3-state Potts model on the stacked triangular lattice, with J₁, J₂, J₃, J₃′ and J₅

The infinite stacked triangular lattice consists of the integer points (x, y, z), with metric R² = x² + xy + y² + 2z². Each site has one of 3 colours s, and H = Σ J δ(sᵢ, sⱼ), counting each pair once, with couplings labelled by symmetry class.

class | R² | example | pairs per site
1 | 1 | (0,0,0) to (1,0,0) | 3
2 | 2 | (0,0,0) to (0,0,1) | 1
3 | 3 | (0,0,0) to (1,0,1), Δz = ±1 | 6
3′ | 3 | (0,0,0) to (1,1,0), Δz = 0 | 3
5 | 5 | (0,0,0) to (1,1,1) | 6

Bound the ground-state energy per site, E₀, for (J₁, J₂, J₃, J₃′, J₅) = (4, −1, 1, 1, 1), (6, 5, 4, 2, 2), (3, 1, 2, −1, 1) and (−12, 12, −11, 5, 12).

With spatial averages P = ⟨δ(sᵢ, sⱼ)⟩, the energy per site is E = 3J₁P₁ + J₂P₂ + 6J₃P₃ + 3J₃′P₃′ + 6J₅P₅. An inequality that holds in every state of a small cluster can be averaged over all the cluster's symmetry images. That makes it a linear constraint on these moments in any configuration, periodic or not. Below, a, b, c, … are the values on a cluster's sites, in order, and brackets give the classes of their pairs. Each step adds a constraint that the last optimum violates, and minimizes E again. The steps were picked from a wider search, with the final certificate known.

For (4, −1, 1, 1, 1), E = 12P₁ − P₂ + 6P₃ + 3P₃′ + 6P₅. Term by term, E ≥ −1 at the moments (P₁, P₂, P₃, P₃′, P₅) = (0, 1, 0, 0, 0).
On the tetrahedron a (−1,0,0), b (0,0,0), c (1,−1,1), d (0,1,1) [ab in class 1; bc, bd in 3; cd in 3′; ac, ad in 5], unit weights give ⟨Σ N²⟩ = 4 + 2P₁ + 4P₃ + 2P₃′ + 4P₅ ≥ 4+1+1, or L₁ = −1 + P₁ + 2P₃ + P₃′ + 2P₅ ≥ 0. Here N is the total weight of the sites of one colour, and 3 integers with a given sum have the least Σ N² when as equal as possible. It was −1 at the last optimum; now linear programming gives E ≥ 2 at (0, 1, 0, 0, 1/2).
On the tetrahedron a (0,0,0), b (1,0,0), c (0,1,0), d (1,1,1) [ab, ac, bc in 1; bd, cd in 3; ad in 5], unit weights give ⟨Σ N²⟩ = 4 + 6P₁ + 4P₃ + 2P₅ ≥ 4+1+1, or L₂ = −1 + 3P₁ + 2P₃ + P₅ ≥ 0. It was −1/2, but (0, 1, 1/2, 0, 0) still reaches 2.
On the rhombus a (0,0,0), b (1,0,0), c (0,1,0), d (1,1,0) [ab, ac, bc, bd, cd in 1; ad in 3′], unit weights give ⟨Σ N²⟩ = 4 + 10P₁ + 2P₃′ ≥ 4+1+1, or L₃ = −1 + 5P₁ + P₃′ ≥ 0. It was −1; now E ≥ 23/7 at (1/7, 1, 2/7, 2/7, 0).
On (0,0,0), (1,1,0), (0,0,1) [ac in 2; ab in 3′; bc in 5], weights −1, 1, 1 give ⟨Σ N²⟩ = 3 − 2P₂ − 2P₃′ + 2P₅ ≥ 1, or L₄ = 1 − P₂ − P₃′ + P₅ ≥ 0. It was −2/7; now E ≥ 7/2 at (1/6, 1, 1/6, 1/6, 1/6).
The certificate is E − 7/2 = (9/4)L₁ + (3/4)L₂ + (3/2)L₃ + (3/4)L₄ + (1/4)(1 − P₂), in which no term is negative. From above, a search of periodic cells suggests colour 1 at (0,0,0); colour 2 at (1,0,0); otherwise colour 3, with periods (0,0,1), (2,0,0), (0,2,0) (4-site cell). Per cell 2 of 12, 4 of 4, 4 of 24, 2 of 12 and 4 of 24 pairs are alike, which matches the optimum, so E₀ = 7/2.
Relative to the ordering energy (a uniformly random configuration’s energy minus this one’s), 26/3 − 7/2 = 31/6, the gap went 87%, 29%, 29%, 4.1%, 0, and dropping one constraint reopens it to 17% (L₁), 9.7% (L₂), 29% (L₃) or 4.1% (L₄). For general couplings the multipliers are (5J₃′ + 10J₅ − J₁ − 2J₃)/4 on L₁, (J₁ + 14J₃ − 5J₃′ − 10J₅)/4 on L₂, (J₁ − 4J₃ + J₃′ + 2J₅)/2 on L₃, (J₁ − 10J₃ − 5J₃′ + 14J₅)/4 on L₄ and (10J₃ + 5J₃′ − J₁ − 4J₂ − 14J₅)/4 on (1 − P₂). Varying J₅ alone, the proof holds for 11/14 ≤ J₅ ≤ 15/14.

For (6, 5, 4, 2, 2), E = 18P₁ + 5P₂ + 24P₃ + 6P₃′ + 12P₅. With L₁ to L₄, E ≥ 42/5 at (1/5, 0, 0, 0, 2/5).
On the parallelogram a (0,0,0), b (0,1,0), c (1,0,1), d (1,1,1) [ab, cd in 1; ac, bc, bd in 3; ad in 5], unit weights give ⟨Σ N²⟩ = 4 + 4P₁ + 6P₃ + 2P₅ ≥ 4+1+1, or L₅ = −1 + 2P₁ + 3P₃ + P₅ ≥ 0. It was −1/5; now E ≥ 48/5 at (1/5, 0, 1/10, 0, 3/10).
On the tetrahedron a (−1,0,0), b (0,0,0), c (0,0,1), d (0,1,1) [ab, cd in 1; bc in 2; ac, bd in 3; ad in 5], unit weights give ⟨Σ N²⟩ = 4 + 4P₁ + 2P₂ + 4P₃ + 2P₅ ≥ 4+1+1, or L₆ = −1 + 2P₁ + P₂ + 2P₃ + P₅ ≥ 0. It was −1/10; now E ≥ 10 at (1/3, 0, 0, 0, 1/3).
On the regular tetrahedron a (1,−1,0), b (−1,0,0), c (0,1,0), d (0,0,1) [ad, bd, cd in 3; ab, ac, bc in 3′], unit weights give ⟨Σ N²⟩ = 4 + 6P₃ + 6P₃′ ≥ 4+1+1, or L₇ = −1 + 3P₃ + 3P₃′ ≥ 0. It was −1; now E ≥ 65/6 at (1/6, 1/6, 1/6, 1/6, 1/6).
On a (0,0,0), b (1,0,0), c (0,1,0), d (1,1,0), e (0,0,1), f (1,0,1), g (0,1,1), k (1,1,1) [ab, ac, bc, bd, cd, ef, eg, fg, fk, gk in 1; ae, bf, cg, dk in 2; af, ag, be, bg, bk, ce, cf, ck, df, dg in 3; ad, ek in 3′; ak, de in 5], unit weights give ⟨Σ N²⟩ = 8 + 20P₁ + 8P₂ + 20P₃ + 4P₃′ + 4P₅ ≥ 9+9+4, or L₈ = −7 + 10P₁ + 4P₂ + 10P₃ + 2P₃′ + 2P₅ ≥ 0. It was −7/3; now E ≥ 53/4 at (1/2, 1/4, 0, 1/2, 0).
The certificate is E − 53/4 = (7/2)L₁ + L₅ + (5/4)L₈ + (3/2)P₃ + (3/2)P₅. Take colour 1 at (0,0,0), (0,0,1); colour 2 at (1,0,0), (0,1,0), (1,1,0); otherwise colour 3, with periods (2,0,0), (0,2,0), (0,0,2) (8-site cell). Per cell 12 of 24, 2 of 8, 0 of 48, 12 of 24 and 0 of 48 pairs are alike, which matches the optimum, so E₀ = 53/4.
Relative to the ordering energy, 65/3 − 53/4 = 101/12, the gap went 58%, 43%, 39%, 29%, 0, and dropping one constraint reopens it to 7.5% (L₁), 2.0% (L₅) or 29% (L₈). As P₂ = 1/4 − (1/2)L₁ − L₅ + (1/4)L₈ + (3/2)P₃ + (3/2)P₅, any configuration within ε of E₀ has 1/4 − ε ≤ P₂ ≤ 1/4 + ε.

For (3, 1, 2, −1, 1), E = 9P₁ + P₂ + 12P₃ − 3P₃′ + 6P₅. With L₁ to L₈, E ≥ 3/2 at (1/2, 0, 0, 1, 0).
On a (0,0,0), b (1,0,0), c (0,1,0), d (1,0,1), e (1,1,1), with [ab] for δ(a, b), add these lines, whose means follow the arrows:
  2[de] + [ab] + [ac] + [bc] → 5P₁
  2[bd] → 2P₂
  2([ad] + [be] + [cd] + [ce]) → 8P₃
  2[ae] → 2P₅
Over 3⁵ states the least sum is 3, so L₉ = −3 + 5P₁ + 2P₂ + 8P₃ + 2P₅ ≥ 0. It was −1/2; now E ≥ 2 at (1/3, 0, 1/6, 1, 0).
The certificate is E − 2 = (13/5)L₄ + (2/5)L₈ + L₉ + (6/5)(1 − P₃′) + (3/5)P₅. Take colour 1 where 2x − 2y + 3z ≡ 0, 2 mod 6; colour 2 for 1, 3; otherwise colour 3 (6-site cell). Per cell 6 of 18, 0 of 6, 6 of 36, 18 of 18 and 0 of 36 pairs are alike, which matches the optimum, so E₀ = 2.
Relative to the ordering energy, 25/3 − 2 = 19/3, the gap went 7.9%, 0, and dropping one constraint reopens it to 8.7% (L₄), 2.3% (L₈) or 7.9% (L₉). The simpler choice of colour 1 where x − y − z ≡ 0 mod 3; colour 2 for 2; otherwise colour 3 (3-site cell) has moments (0, 0, 1/2, 1, 0), so the certificate's nonzero term is L₉ = 1, and it lies 1 above the lower bound.

For (−12, 12, −11, 5, 12), E = −36P₁ + 12P₂ − 66P₃ + 15P₃′ + 72P₅. With L₁ to L₉, E ≥ −102 at (1, 0, 1, 0, 0).
On (0,0,0), (1,0,0), (1,1,1) [ab in 1; bc in 3; ac in 5], weights 1, −1, 1 give ⟨Σ N²⟩ = 3 − 2P₁ − 2P₃ + 2P₅ ≥ 1, or L₁₀ = 1 − P₁ − P₃ + P₅ ≥ 0. It was −1; now E ≥ −60 at (1/5, 0, 4/5, 0, 0).
On (0,0,0), (1,1,0), (1,0,1) [ac, bc in 3; ab in 3′], weights 1, 1, −1 give ⟨Σ N²⟩ = 3 − 4P₃ + 2P₃′ ≥ 1, or L₁₁ = 1 − 2P₃ + P₃′ ≥ 0. It was −3/5; now E ≥ −51 at (1/2, 0, 1/2, 0, 0).
On the sites of L₁, weights 1, −1, 1, 1 give ⟨Σ N²⟩ = 4 − 2P₁ − 4P₃ + 2P₃′ + 4P₅ ≥ 1+1, or L₁₂ = 1 − P₁ − 2P₃ + P₃′ + 2P₅ ≥ 0. It was −1/2, but (0, 0, 1, 1, 0) still reaches −51.
On (0,0,0), (0,1,0), (1,0,1) [ab in 1; ac, bc in 3], weights 1, 1, −1 give ⟨Σ N²⟩ = 3 + 2P₁ − 4P₃ ≥ 1, or L₁₃ = 1 + P₁ − 2P₃ ≥ 0. It was −1; now E ≥ −46 at (1/3, 0, 2/3, 2/3, 0).
On a (−1,0,0), b (0,0,0), c (0,1,0), d (1,−1,1), e (0,0,1) [ab, bc, de in 1; be in 2; ae, bd, ce in 3; ac in 3′; ad, cd in 5], weights 1, −1, 1, 1, −1 give ⟨Σ N²⟩ = 5 − 6P₁ + 2P₂ − 6P₃ + 2P₃′ + 4P₅ ≥ 1, or L₁₄ = 2 − 3P₁ + P₂ − 3P₃ + P₃′ + 2P₅ ≥ 0. It was −1/3; now E ≥ −42 at (1/3, 1/3, 2/3, 2/3, 0).
On (0,0,0), (2,0,0), (1,0,1) [ac, bc in 3; ab in a further class 4, with R² = 4], weights 1, 1, −1 give ⟨Σ N²⟩ = 3 − 4P₃ + 2P₄ ≥ 1, or 1 − 2P₃ + P₄ ≥ 0. On a (0,0,0), b (1,0,0), c (2,0,0), d (1,−1,1), e (0,1,1) [ab, bc in 1; ad, ae, bd, be in 3; de in 3′; ac in 4; cd, ce in 5], weights −1, −1, 1, 1, 1 give ⟨Σ N²⟩ = 5 − 8P₃ + 2P₃′ + 4P₅ − 2P₄ ≥ 1, or 2 − 4P₃ + P₃′ + 2P₅ − P₄ ≥ 0. Adding these two cancels P₄ and leaves L₁₅ = 3 − 6P₃ + P₃′ + 2P₅ ≥ 0. It was −1/3; now E ≥ −41 at (1/3, 0, 2/3, 1, 0).
The certificate is E + 41 = (4/3)L₄ + 4L₁₃ + (40/3)L₁₄ + 3L₁₅ + 38P₅. Take colour 1 where 2x − 2y + 3z ≡ 0, 1, 2 mod 6; otherwise colour 2 (6-site cell). Per cell 6 of 18, 0 of 6, 24 of 36, 18 of 18 and 0 of 36 pairs are alike, which matches the optimum, so E₀ = −41.
Relative to the ordering energy, −1 + 41 = 40, the gap went 153%, 48%, 25%, 25%, 13%, 2.5%, 0, and dropping one constraint reopens it to 10% (L₁₄) or 2.5% (L₁₅). Dropping just L₄ or L₁₃ costs nothing. For general couplings the multipliers are (−2J₁ − J₂ − 2J₃ − 6J₃′)/3 on L₄, J₁ + 2J₂ − 2J₃ − 6J₃′ on L₁₃, (2J₂ − 2J₁ − 2J₃ − 6J₃′)/3 on L₁₄, 3J₃′ − J₂ on L₁₅ and 2J₁ + J₂ + 2J₃ + 6J₅ on P₅. Varying J₅ alone, the proof holds for J₅ ≥ 17/3. Below 17/3 the structure is beaten by colour 1 everywhere, with moments (1, 1, 1, 1, 1).

The searches whose results were kept took 1 s.